Choosing moments to bound the energy of a seven-site cluster with 12 bonds in the extended Hubbard model

The seven sites have one orbital each, and the 12 bonds are 1–2–3–4–5, 6–7, 1–4, 1–6, 2–4, 2–6, 3–5, 3–6 and 3–7. The Hamiltonian is H = −t Σ hᵢⱼ + U Σ nᵢ↑nᵢ↓ + V Σ (nᵢ − 1)(nⱼ − 1), where hᵢⱼ = Σσ (c†ᵢσ cⱼσ + h.c.) hops along a bond. Here t = 1, U = 8 and V = 2 on the bonds, so energies are in units of t.

E₀ is the lowest energy of this finite lattice model with five electrons. Which of 10 families of constraints raise a lower bound on it most cheaply?

Bounds are rounded outwards (lower ones down, upper ones up). Unless stated otherwise, gaps and percentages come from the printed numbers.

The one-electron levels are −3.676, −1, −0.845, 0.713, 1, 1.808 and 2, so five free electrons leave an open shell, with one in the orbital at −0.845, at a total of −10.20. With the interaction, the best determinant found gives E₀ ≤ −5.429, and a Lanczos vector of spin 1/2 over 735 determinants gives E₀ ≤ −6.537. Their difference, 1.108, serves as the correlation energy.

A ground state chosen with total Sᶻ = ½ makes the matrix ⟨A†B⟩ positive semidefinite for A, B in any list of operators, and has ⟨A†(Σnᵢ − 5)⟩ = ⟨A†(Sᶻ − ½)⟩ = 0, so the least ⟨H⟩ under these conditions is a lower bound. The first list has 1, cᵢσ, nᵢ, nᵢ↑nᵢ↓, cᵢ↑cᵢ↓, the spins Sᵢ and their adjoints. Operators that lead to an impossible sector are set to annihilate the state. Averaging over the symmetry (4↔6, 5↔7) leaves 178 unknown moments, and the bound is −10.529. No state has the optimal moments found. They make site 4 empty, single and double with probabilities p₀ = 0.068, p₁ = 0.932 and p₂ = 0.000, for which Cauchy–Schwarz limits √(⟨h₁₄⟩² + ⟨h₂₄⟩² + ⟨h₃₄⟩² + ⟨h₄₅⟩²) to √(8p₁)(√p₀ + √p₂) = 0.71, yet they have √(0.603² + 0.819² + 0.731² + 1.287²) = 1.80.

At site 1 the equations of motion are
  [c₁↑, H] = −c₂↑ − c₄↑ − c₆↑ + 8n₁↓c₁↑ + φc₁↑,
  [n₁↓c₁↑, H] = 8n₁↓c₁↑ + φn₁↓c₁↑ − (n₁↓c₂↑ − S⁻₁c₂↓ + c†₂↓c₁↑c₁↓) − (n₁↓c₄↑ − S⁻₁c₄↓ + c†₄↓c₁↑c₁↓) − (n₁↓c₆↑ − S⁻₁c₆↓ + c†₆↓c₁↑c₁↓),
where φ = 2(n₂ − 1) + 2(n₄ − 1) + 2(n₆ − 1) is the potential of the other sites.
They suggest some of these 10 candidates, each taken together with adjoints, spin-rotated images and i ↔ j:
- Hubbard operators: nᵢ↓cᵢ↑ on the 7 sites
- bond hops: c†ᵢσ cⱼσ′ on the 12 bonds
- spin-dressed electrons: Sᶻᵢcⱼ↑ + S⁻ᵢcⱼ↓ on the 12 bonds
- pair-dressed holes: c†ⱼ↓cᵢ↑cᵢ↓ on the 12 bonds
- exchange operators: Sᵢ·Sⱼ on the 12 bonds
- spin-dressed Hubbard operators: Sᶻᵢ(nⱼ↓ − ½)cⱼ↑ + S⁻ᵢ(nⱼ↑ − ½)cⱼ↓ on the 12 bonds
- distant spin dressings: Sᶻᵢcₖ↑ + S⁻ᵢcₖ↓ on the 9 pairs i, k two bonds apart
- distant pair dressings: c†ₖ↓cᵢ↑cᵢ↓ on the 9 pairs i, k two bonds apart
- two-site density matrices: ρ ⪰ 0 on the 12 bonds
- three-site density matrices: ρ ⪰ 0 on the 21 connected triples

Each round tries every candidate left. The table gives the share of the remaining gap that it closes, and in brackets the moments that it adds. Of those that close at least 2% and a third of the round's largest share, the best per added moment is kept. A row ends when its family is kept. We stop after six rounds. Figures for sets whose bounds aren't printed use unrounded values.

candidate | round 1 | round 2 | round 3 | round 4 | round 5 | round 6
Hubbard operators | 39% (74)
bond hops | 66% (543) | 51% (515)
spin-dressed electrons | 0.2% (445) | 19% (509) | 26% (390)
pair-dressed holes | 22% (366) | 7% (462) | 5% (372) | 12% (663) | 6% (429) | 6% (429)
exchange operators | 0% (120) | 0% (120) | 0.3% (254) | 2% (184) | 4% (101)
spin-dressed Hubbard operators | <0.1% (505) | 6% (509) | 4% (509) | 9% (720) | 9% (446) | 8% (446)
distant spin dressings | <0.1% (278) | 14% (332) | 16% (270) | 10% (570) | 6% (490) | 7% (445)
distant pair dressings | 3% (228) | 12% (300) | 7% (276) | 3% (573) | 2% (451) | 2% (451)
two-site density matrices | 20% (42) | 13% (0) | 5% (0) | 2% (0) | 0% (0) | 0% (0)
three-site density matrices | 57% (1943) | 52% (1869) | 36% (1579) | 29% (1371)

round | added | moments | largest block | seconds for the kept set | E₀ ≥ | gap/correlation energy
1 | Hubbard operators | 252 | 14 | 0.09 | −8.977 | 220%
2 | bond hops | 767 | 42 | 0.9 | −7.739 | 108%
3 | spin-dressed electrons | 1157 | 42 | 1.8 | −7.424 | 80%
4 | three-site density matrices | 2528 | 42 | 13 | −7.168 | 57%
5 | exchange operators | 2629 | 49 | 15 | −7.143 | 55%
6 | spin-dressed Hubbard operators | 3075 | 49 | 24 | −7.095 | 50%

The spin-dressed electrons work together with the Hubbard operators: they raise the bound by 0.006 in round 1, but by 0.472 in round 2. Once the Hubbard operators are in, the gain from pair-dressed holes falls from 0.895 to 0.163. Leaving one family out of the final set multiplies its gap by 1.19 (Hubbard operators), 1.67 (bond hops), 1.22 (spin-dressed electrons), 1.41 (three-site density matrices), 1.03 (exchange operators) and 1.09 (spin-dressed Hubbard operators).

Here are some uncertified moments of the optima found, beside the symmetry-averaged trial state's. Some spin correlations are left out.

moment | round 1 | round 2 | round 6 | trial state
⟨n₁⟩ | 0.676 | 0.706 | 0.705 | 0.763
⟨n₂⟩ | 0.699 | 0.667 | 0.684 | 0.740
⟨n₃⟩ | 0.812 | 0.836 | 0.847 | 0.905
⟨n₄⟩ | 0.752 | 0.766 | 0.753 | 0.677
⟨n₅⟩ | 0.655 | 0.629 | 0.628 | 0.619
⟨n₁↑n₁↓⟩ | 0.017 | 0.017 | 0.030 | 0.041
⟨n₂↑n₂↓⟩ | 0.034 | 0.023 | 0.033 | 0.041
⟨n₃↑n₃↓⟩ | 0.079 | 0.060 | 0.088 | 0.104
⟨n₄↑n₄↓⟩ | 0.049 | 0.035 | 0.047 | 0.034
⟨n₅↑n₅↓⟩ | 0.007 | 0.007 | 0.011 | 0.012
⟨h₁₂⟩ | 1.037 | 0.952 | 0.994 | 1.139
⟨h₁₄⟩ | 0.643 | 0.671 | 0.633 | 0.626
⟨h₂₃⟩ | 0.531 | 0.499 | 0.391 | 0.144
⟨h₂₄⟩ | 0.734 | 0.710 | 0.731 | 0.740
⟨h₃₄⟩ | 0.690 | 0.605 | 0.577 | 0.567
⟨S₁·S₂⟩ | – | – | −0.210 | −0.320
⟨S₁·S₄⟩ | – | – | −0.083 | −0.073
⟨S₂·S₃⟩ | – | – | −0.041 | −0.012
⟨S₂·S₄⟩ | – | – | −0.126 | −0.103

The mean occupations per one-electron orbital, each rounded on its own, are:

level | round 1 | round 2 | round 6 | trial state
−3.676 | 1.963 | 1.913 | 1.861 | 1.842
−1.000 | 1.381 | 1.266 | 1.240 | 0.979
−0.845 | 1.318 | 1.291 | 1.399 | 1.668
0.713 | 0.222 | 0.299 | 0.195 | 0.191
1.000 | 0.087 | 0.151 | 0.129 | 0.100
1.808 | 0.010 | 0.038 | 0.086 | 0.112
2.000 | 0.018 | 0.042 | 0.091 | 0.108

With the multipliers checked in interval arithmetic, the families kept give −7.095 ≤ E₀ ≤ −6.537. For other values of V, here is the bracket with the first list and Hubbard operators, and the share of it that one more family closes. Families that would need 1800 moments or more in the original model are left out.

V | 0 | 1 | 4 | 8
E₀ ≤ | −6.794 | −6.546 | −8.380 | −25.375
E₀ ≥ | −7.930 | −8.366 | −11.874 | −28.597
bond hops | 9% | 38% | 74% | 85%
spin-dressed electrons | 54% | 32% | 2% | 7%
pair-dressed holes | 11% | 9% | 1% | 6%
exchange operators | 0% | 0% | 0% | 0%
spin-dressed Hubbard operators | 18% | 11% | 0.3% | 5%
distant spin dressings | 42% | 24% | 1% | 6%
distant pair dressings | 12% | 16% | 6% | 27%
two-site density matrices | 14% | 16% | 1% | 32%